Rotating before bounding: six Pauli strings on four qubits

Each site has a spin ½ with Pauli matrices X, Y, Z, and a string is a product of these. Enclose the lowest eigenvalue E₀ of
  (a) H = −2Y₃ + 2Y₁Y₃ + 2X₂X₃ + 2X₂Z₄ − 2Y₃Y₄ + X₁Y₃Y₄
  (b) H = Y₃ + Y₁Y₃ + X₂X₃ − X₂Z₄ − Y₃Y₄ + X₁Y₃Y₄
  (c) H = 2Y₃ − Y₁Y₃ − X₂X₃ + 2X₂Z₄ − Y₃Y₄ − 2X₁Y₃Y₄

Bounds, including intermediate ones, are rounded outwards (lower ones down, upper ones up). Percentages come from the rounded numbers as printed.

(a) A sum Σ aP of mutually anticommuting strings squares to Σ a², so it is at least −√(Σ a²). Splitting the terms into such groups,
  2X₂X₃ + 2Y₁Y₃ + X₁Y₃Y₄ ≥ −√(4 + 4 + 1) = −3
  2X₂Z₄ − 2Y₃Y₄ ≥ −√(4 + 4) = −2√2
  −2Y₃ ≥ −2
and E₀ ≥ −5 − 2√2 ≥ −7.8285.

A unitary U = exp(iθG/2) keeps the spectrum but changes this bound, so G and θ can be chosen to improve it. A string P that anticommutes with G becomes U†PU = cP + i·sPG, where c = cos θ and s = sin θ. G = X₂Z₃ with c = 0.6, s = −0.8 sends
  −2Y₃ → −1.2Y₃ − 1.6X₂X₃, 2Y₁Y₃ → 1.2Y₁Y₃ + 1.6Y₁X₂X₃, 2X₂X₃ → 1.2X₂X₃ − 1.6Y₃, −2Y₃Y₄ → −1.2Y₃Y₄ − 1.6X₂X₃Y₄, X₁Y₃Y₄ → 0.6X₁Y₃Y₄ + 0.8X₁X₂X₃Y₄
and gives H′ = −2.8Y₃ − 0.4X₂X₃ + 1.2Y₁Y₃ + 1.6Y₁X₂X₃ + 2X₂Z₄ − 1.2Y₃Y₄ − 1.6X₂X₃Y₄ + 0.6X₁Y₃Y₄ + 0.8X₁X₂X₃Y₄.

Grouping again,
  −0.4X₂X₃ + 1.2Y₁Y₃ + 0.6X₁Y₃Y₄ ≥ −1.4
  1.6Y₁X₂X₃ − 2.8Y₃ + 0.8X₁X₂X₃Y₄ ≥ −3.323
  2X₂Z₄ − 1.6X₂X₃Y₄ − 1.2Y₃Y₄ ≥ −2.829
so E₀ ≥ −7.552.

For an upper bound, use the original H and take these blocks side by side (unnormalized, with Z = 1 on ↑):
  (3 − 6i)|↑↑↑⟩ + (3 + i)|↑↑↓⟩ + 7|↑↓↑⟩ + (−1 + 3i)|↑↓↓⟩ + (−7 − i)|↓↑↑⟩ + (−1 − 3i)|↓↑↓⟩ + (−2 − 6i)|↓↓↑⟩ + (3 − i)|↓↓↓⟩ on sites 1, 3 and 4, with ⟨X₃⟩ = 41/112, ⟨Y₃⟩ = 51/56, ⟨Z₄⟩ = 9/14, ⟨Y₁Y₃⟩ = −95/112, ⟨Y₃Y₄⟩ = 41/56, ⟨X₁Y₃Y₄⟩ = −19/56
  |↑⟩ − |↓⟩ on site 2, with ⟨X₂⟩ = −1
A term's mean is the product of its parts' means in the blocks. This gives ⟨H⟩ = −2·(51/56) + 2·(−95/112) + 2·(−1)·(41/112) + 2·(−1)·(9/14) − 2·(41/56) − 19/56 = −411/56 ≤ −7.3392.

Hence −7.552 ≤ E₀ ≤ −7.3392, a gap of 2.9% of the trial energy's depth below the spectrum's mean (at 0). Numerically (uncertified) E₀ ≈ −7.3721, so the lower bound has 85% of the slack.

(b) Grouping the terms,
  X₂X₃ + Y₁Y₃ + X₁Y₃Y₄ ≥ −√(1 + 1 + 1) = −√3
  −X₂Z₄ − Y₃Y₄ ≥ −√(1 + 1) = −√2
  Y₃ ≥ −1
and E₀ ≥ −1 − √2 − √3 ≥ −4.1463.

G = X₂Z₃ with c = 0.96, s = −0.28 sends
  Y₃ → 0.96Y₃ + 0.28X₂X₃, Y₁Y₃ → 0.96Y₁Y₃ + 0.28Y₁X₂X₃, X₂X₃ → 0.96X₂X₃ − 0.28Y₃, −Y₃Y₄ → −0.96Y₃Y₄ − 0.28X₂X₃Y₄, X₁Y₃Y₄ → 0.96X₁Y₃Y₄ + 0.28X₁X₂X₃Y₄
and gives H′ = 0.68Y₃ + 1.24X₂X₃ + 0.96Y₁Y₃ + 0.28Y₁X₂X₃ − X₂Z₄ − 0.96Y₃Y₄ − 0.28X₂X₃Y₄ + 0.96X₁Y₃Y₄ + 0.28X₁X₂X₃Y₄.

Grouping again,
  1.24X₂X₃ + 0.96Y₁Y₃ + 0.96X₁Y₃Y₄ ≥ −1.839
  0.28Y₁X₂X₃ + 0.68Y₃ + 0.28X₁X₂X₃Y₄ ≥ −0.787
  −X₂Z₄ − 0.28X₂X₃Y₄ − 0.96Y₃Y₄ ≥ −1.415
so E₀ ≥ −4.041.

For an upper bound, use the original H and take these blocks side by side:
  (3 − 2i)|↑↑↑⟩ + (−3 − 6i)|↑↑↓⟩ + (−1 − 3i)|↑↓↑⟩ − 7|↑↓↓⟩ + (−2 + 3i)|↓↑↑⟩ + (7 + i)|↓↑↓⟩ + (3 + 2i)|↓↓↑⟩ + (3 − 6i)|↓↓↓⟩ on sites 1, 3 and 4, with ⟨X₃⟩ = 39/119, ⟨Y₃⟩ = −111/119, ⟨Z₄⟩ = −10/17, ⟨Y₁Y₃⟩ = −88/119, ⟨Y₃Y₄⟩ = 89/119, ⟨X₁Y₃Y₄⟩ = −66/119
  |↑⟩ − |↓⟩ on site 2, with ⟨X₂⟩ = −1
This gives ⟨H⟩ = −111/119 − 88/119 + (−1)·(39/119) − (−1)·(−10/17) − 89/119 − 66/119 = −463/119 ≤ −3.8907.

Hence −4.041 ≤ E₀ ≤ −3.8907, a gap of 3.9% of the trial energy's depth below the spectrum's mean (at 0). Numerically E₀ ≈ −3.9048, so the lower bound has 91% of the slack.

(c) Grouping the terms,
  −X₂X₃ − Y₁Y₃ − 2X₁Y₃Y₄ ≥ −√(1 + 1 + 4) = −√6
  2X₂Z₄ − Y₃Y₄ ≥ −√(4 + 1) = −√5
  2Y₃ ≥ −2
and E₀ ≥ −2 − √5 − √6 ≥ −6.6856.

G = X₁X₂Y₃X₄ with c = 0.6, s = 0.8 sends
  −Y₁Y₃ → −0.6Y₁Y₃ − 0.8Z₁X₂X₄, −X₂X₃ → −0.6X₂X₃ + 0.8X₁Z₃X₄, 2X₂Z₄ → 1.2X₂Z₄ − 1.6X₁Y₃Y₄, −Y₃Y₄ → −0.6Y₃Y₄ − 0.8X₁X₂Z₄, −2X₁Y₃Y₄ → −1.2X₁Y₃Y₄ − 1.6X₂Z₄
and gives H′ = 2Y₃ − 0.6Y₁Y₃ − 0.8Z₁X₂X₄ − 0.6X₂X₃ + 0.8X₁Z₃X₄ − 0.4X₂Z₄ − 2.8X₁Y₃Y₄ − 0.6Y₃Y₄ − 0.8X₁X₂Z₄.

Grouping again,
  −0.6X₂X₃ + 2Y₃ + 0.8X₁Z₃X₄ ≥ −2.237
  −0.6Y₁Y₃ − 0.8X₁X₂Z₄ − 2.8X₁Y₃Y₄ ≥ −2.974
  −0.8Z₁X₂X₄ − 0.4X₂Z₄ − 0.6Y₃Y₄ ≥ −1.078
so E₀ ≥ −6.289.

For an upper bound, use the original H and take these blocks side by side:
  5|↑↑↑⟩ + (−1 − 2i)|↑↑↓⟩ + (−1 − 5i)|↑↓↑⟩ + (−2 + i)|↑↓↓⟩ + (3 − 4i)|↓↑↑⟩ + (−1 − 2i)|↓↑↓⟩ + (−5 − 2i)|↓↓↑⟩ + (−2 + i)|↓↓↓⟩ on sites 1, 3 and 4, with ⟨X₃⟩ = −24/125, ⟨Y₃⟩ = −122/125, ⟨Z₄⟩ = 17/25, ⟨Y₁Y₃⟩ = 84/125, ⟨Y₃Y₄⟩ = ⟨X₁Y₃Y₄⟩ = 16/25
  |↑⟩ − |↓⟩ on site 2, with ⟨X₂⟩ = −1
This gives ⟨H⟩ = 2·(−122/125) − 84/125 − (−1)·(−24/125) + 2·(−1)·(17/25) − 16/25 − 2·(16/25) = −6.096.

Hence −6.289 ≤ E₀ ≤ −6.096, a gap of 3.2% of the trial energy's depth below the spectrum's mean (at 0). Numerically E₀ ≈ −6.1222, so the lower bound has 86% of the slack.